7 repelling beads joined by 9 springs

Classical beads a to g move in three dimensions. Each of the springs ab, ae, bc, bd, be, cd, cg, de, df has the energy r²/2, and each of the 21 pairs of beads adds 1/r, r being their distance. Springs can cross. Enclose the lowest energy E₀.

Bounds are rounded outwards (lower ones down, upper ones up), the best c down, and energies in other dimensions up. Gaps come from the printed bounds.

For any w > 0, 1/r ≥ m(w) − wr²/2 with m = (3/2)w^(1/3), and equality at w = 1/r³. Giving each pair a weight w leaves Σ m(w) plus a quadratic form in the positions, with the matrix Ω = L − L(w), where L is the springs' graph Laplacian and L(w) that of the weights. So Ω ⪰ 0 proves E₀ ≥ Σ m(w).

Equal weights. The degrees are 2, 4, 3, 4, 3, 1, 1, and det(λ − L) = λ(λ⁶ − 18λ⁵ + 125λ⁴ − 420λ³ + 701λ² − 534λ + 147). Its lowest nonzero root, 0.6872, must cover the eigenvalue 7w of L(w), so w = 0.09817 (rounded down) and E₀ ≥ 14.53.

Paths. There are 9, 8, 4 pairs at graph distances D = 1, 2, 3. Try w = c/D³. By Cauchy–Schwarz a pair's r² is at most D times the sum of r² along a shortest path, so it loads each spring there by c/D², shared equally among such paths. The loads, divided by c, are
df: 1 + 3/4 + 2/9 = 1.9722
cg: 1 + 2/4 + 3/9 = 1.8333
bc cd: 1 + (5/2)/4 + (3/2)/9 = 1.7917
de: 1 + 2/4 + 1/9 = 1.6111
ab: 1 + (3/2)/4 + (3/2)/9 = 1.5417
bd: 1 + (3/2)/4 + (1/2)/9 = 1.4306
ae be: 1 + (1/2)/4 + (1/2)/9 = 1.1806
Loads up to 1 keep Ω ⪰ 0, so c ≈ 0.5070. The unrounded c gives m ≈ 1.1961, 0.5981, 0.3987 and E₀ ≥ 17.14. Testing Ω directly allows c = 0.5876, for 18.00.

Free weights. E is convex in the Gram matrix of the beads, so its minimum in 6 dimensions is easy to find, and its unrounded distances give the best w, here rounded down.
pairs | D | r | w | m
ab | 1 | 1.179 | 0.609 | 1.2714
ae | 1 | 1.049 | 0.865 | 1.4292
bc | 1 | 1.218 | 0.552 | 1.2305
bd | 1 | 1.101 | 0.748 | 1.3616
be | 1 | 0.992 | 1.02 | 1.5099
cd | 1 | 1.273 | 0.484 | 1.1777
cg | 1 | 1.236 | 0.529 | 1.2131
de | 1 | 1.220 | 0.551 | 1.2297
df | 1 | 1.291 | 0.465 | 1.1621
ac | 2 | 2.379 | 0.0742 | 0.6303
ad | 2 | 2.051 | 0.115 | 0.7294
bf | 2 | 2.385 | 0.0736 | 0.6286
bg | 2 | 2.378 | 0.0743 | 0.6306
ce | 2 | 2.061 | 0.114 | 0.7273
cf | 2 | 2.298 | 0.0823 | 0.6525
dg | 2 | 2.456 | 0.0674 | 0.6104
ef | 2 | 2.186 | 0.0957 | 0.6861
af | 3 | 3.190 | 0.0307 | 0.4697
ag | 3 | 3.458 | 0.0241 | 0.4333
eg | 3 | 3.286 | 0.0281 | 0.4560
fg | 3 | 3.232 | 0.0296 | 0.4640
Ω has the diagonal 0.282, 0.923, 1.165, 1.57, 0.326, 0.223, 0.248, and exact elimination finds only the positive pivots 0.282, 0.381, 0.832, 1.02, 0.002, 0.0009. So E₀ ≥ 18.703. Weights of 14 digits (<0.01 s) give 18.713766, and with the best of 150 descents in 3D,
18.713766 ≤ E₀ ≤ 18.713767.

Relative to the upper bound, the gap is 22% with equal weights, 8.4% with paths, 3.8% with the best c and under 0.0001% with free weights. The relaxed optimum spans 2 dimensions (numerically), with Σx² = 8.37, 5.54 along its principal axes. In a ground state the form ½ Σ Ω_ij x_i·x_j of the 14-digit weights can't exceed their gap, 1×10⁻⁶. Past its lowest 3, the eigenvalues of that Ω exceed 0.28, so the squared distances from a plane sum to at most 8×10⁻⁶. In 1D the best found is 22.515.